Positive kernels for the spin-1 chain with Ising couplings 1/r², short-range XX bonds and short-range Ising bonds

Each site n ∈ ℤ has a spin Sₙ of length 1 (ħ = 1), and

H = Σₙ Σᵣ J(r) SᶻₙSᶻₙ₊ᵣ + Σₙ [0.25 (SˣₙSˣₙ₊₁ + SʸₙSʸₙ₊₁) + 0.5 SᶻₙSᶻₙ₊₁],

with J(r) = 1/r² for every r ≥ 1. Bound the ground-state energy per site, e, with no cut-off on the range.

Bounds are rounded outwards (lower ones down, upper ones up), and each term of a lower bound is rounded down. Gaps and percentages come from the printed numbers.

For a block of ℓ adjacent spins with total spin T, let Q(ℓ) = (Tᶻ)² ≥ 0. Summed over positions, it holds each pair at distance r < ℓ with weight 2(ℓ − r), and each (Sᶻₙ)² with weight ℓ. Since J = 1, 1/4, 1/9, 1/16, 1/25, 1/36, … is convex, the numbers a(ℓ) = [J(ℓ − 1) − 2J(ℓ) + J(ℓ + 1)]/2 are positive: a(4) = 47/3600, a(5) = 37/7200, a(6) ≈ 0.00243, a(7) ≈ 0.00129, …. Per site, the sum of a(ℓ)Q(ℓ) over ℓ ≥ 4 is ½G(0) (Sᶻₙ)² + Σᵣ G(r) SᶻₙSᶻₙ₊ᵣ, where G equals J for r ≥ 3 and continues inwards along a straight line, G(2) = 23/144, G(1) = 5/24 and G(0) = 37/144. G is called a positive kernel because this operator is nonnegative.

Taking that operator out of H leaves J − G = 19/24 at r = 1 and 13/144 at r = 2, the short-range terms, and the self-energy −(37/288) (Sᶻₙ)². This is the sum of the translates of

K = (31/48) (Sᶻ₁Sᶻ₂ + Sᶻ₂Sᶻ₃) + (13/144) Sᶻ₁Sᶻ₃ + (1/8) (Sˣ₁Sˣ₂ + Sʸ₁Sʸ₂ + Sˣ₂Sˣ₃ + Sʸ₂Sʸ₃) − (37/864) [(Sᶻ₁)² + (Sᶻ₂)² + (Sᶻ₃)²],

and so at least K's lowest level per site. The sectors of K begin at −0.851 for total Sᶻ = 0 (7 states), −1.3544 for ±1 (6), −0.047 for ±2 (3) and 361/288 ≈ 1.253 for ±3 (1). So e ≥ −1.3544.

A matrix-product state of bond dimension 16, with blocks of over 49 spins bounded piecewise by Cauchy–Schwarz, gives e ≤ −1.33895. It has ⟨Q(4)⟩ = 0.01, ⟨Q(5)⟩ = 0.99, ⟨Q(6)⟩ = 0.01, ⟨Q(7)⟩ = 0.99 and ⟨Q(12)⟩ = 0.01. Its Σ a(ℓ)⟨Q(ℓ)⟩ over 4 ≤ ℓ ≤ 49 is 0.00748, which is 48% of the gap from −1.33895 down to −1.3544.

Using only blocks with ℓ ≥ 6 gives G(0), …, G(4) ≈ 0.1011, 0.0889, 0.0767, 0.0644, 0.0522, so J − G ≈ 0.9111, 0.1733, 0.0467, 0.0103. Sharing each remaining term unevenly among its copies on five spins gives

K = 0.2 Sᶻ₁Sᶻ₂ + 0.5 Sᶻ₂Sᶻ₃ + 0.5111 Sᶻ₃Sᶻ₄ + 0.2 Sᶻ₄Sᶻ₅ + 0.2 Sᶻ₁Sᶻ₃ − 0.2267 Sᶻ₂Sᶻ₄ + 0.2 Sᶻ₃Sᶻ₅ + 0.02335 Sᶻ₁Sᶻ₄ + 0.02335 Sᶻ₂Sᶻ₅ + 0.0103 Sᶻ₁Sᶻ₅ + 0.06 (Sˣ₁Sˣ₂ + Sʸ₁Sʸ₂) + 0.065 (Sˣ₂Sˣ₃ + Sʸ₂Sʸ₃) + 0.065 (Sˣ₃Sˣ₄ + Sʸ₃Sʸ₄) + 0.06 (Sˣ₄Sˣ₅ + Sʸ₄Sʸ₅) − 0.12 (Sᶻ₂)² + 0.1894 (Sᶻ₃)² − 0.12 (Sᶻ₄)².

The lowest sectors of K begin at −1.330 for total Sᶻ = 0, −1.34153 for ±1, −1.277 for ±2 and −1.238 for ±3. So e ≥ −1.3416 − 0.0002 (rounding of the couplings) = −1.3418.

Below, couplings that fit in a cluster are bounded by minimizing over density matrices with equal left and right marginals. The longer ones are each set to their least value, −J(r), or absorbed in a kernel that equals J at those distances. It is the straight line, or an optimized one that may hold any squares of weighted sums of 25 adjacent spins. A gap is the distance to −1.33895 as a fraction of |e| ≈ 1.33895.

spins | ΣJ beyond the cluster | bond by bond | gap | straight line | gap | optimized | gap | its time
3 | 0.39 | −1.665 | 24% | −1.3484 | 0.71% | −1.3409 | 0.15% | 0.07 s
4 | 0.28 | −1.662 | 24% | −1.3472 | 0.62% | −1.33982 | 0.065% | 0.1 s
5 | 0.22 | −1.537 | 15% | −1.3414 | 0.18% | −1.33913 | 0.013% | 0.4 s

Altogether −1.33913 ≤ e ≤ −1.33895. The lower bound comes from the table's optimized entry for five spins, by a separate certificate that is not printed. On five spins the optimized kernel leaves a gap of 0.00018, 1100 times smaller than the 0.19805 from bounding far bonds one by one. The kernels there, and the uncertified means of SᶻₙSᶻₙ₊ᵣ, are:

r | J | straight-line G | optimized G | mean with the optimized G | in the trial state
0 | – | 0.101 | 0.088 | – | –
1 | 1.0 | 0.089 | 0.082 | −0.987 | −0.987
2 | 0.25 | 0.077 | 0.073 | 0.982 | 0.982
3 | 0.11 | 0.064 | 0.063 | −0.982 | −0.982
4 | 0.063 | 0.052 | 0.052 | 0.983 | 0.982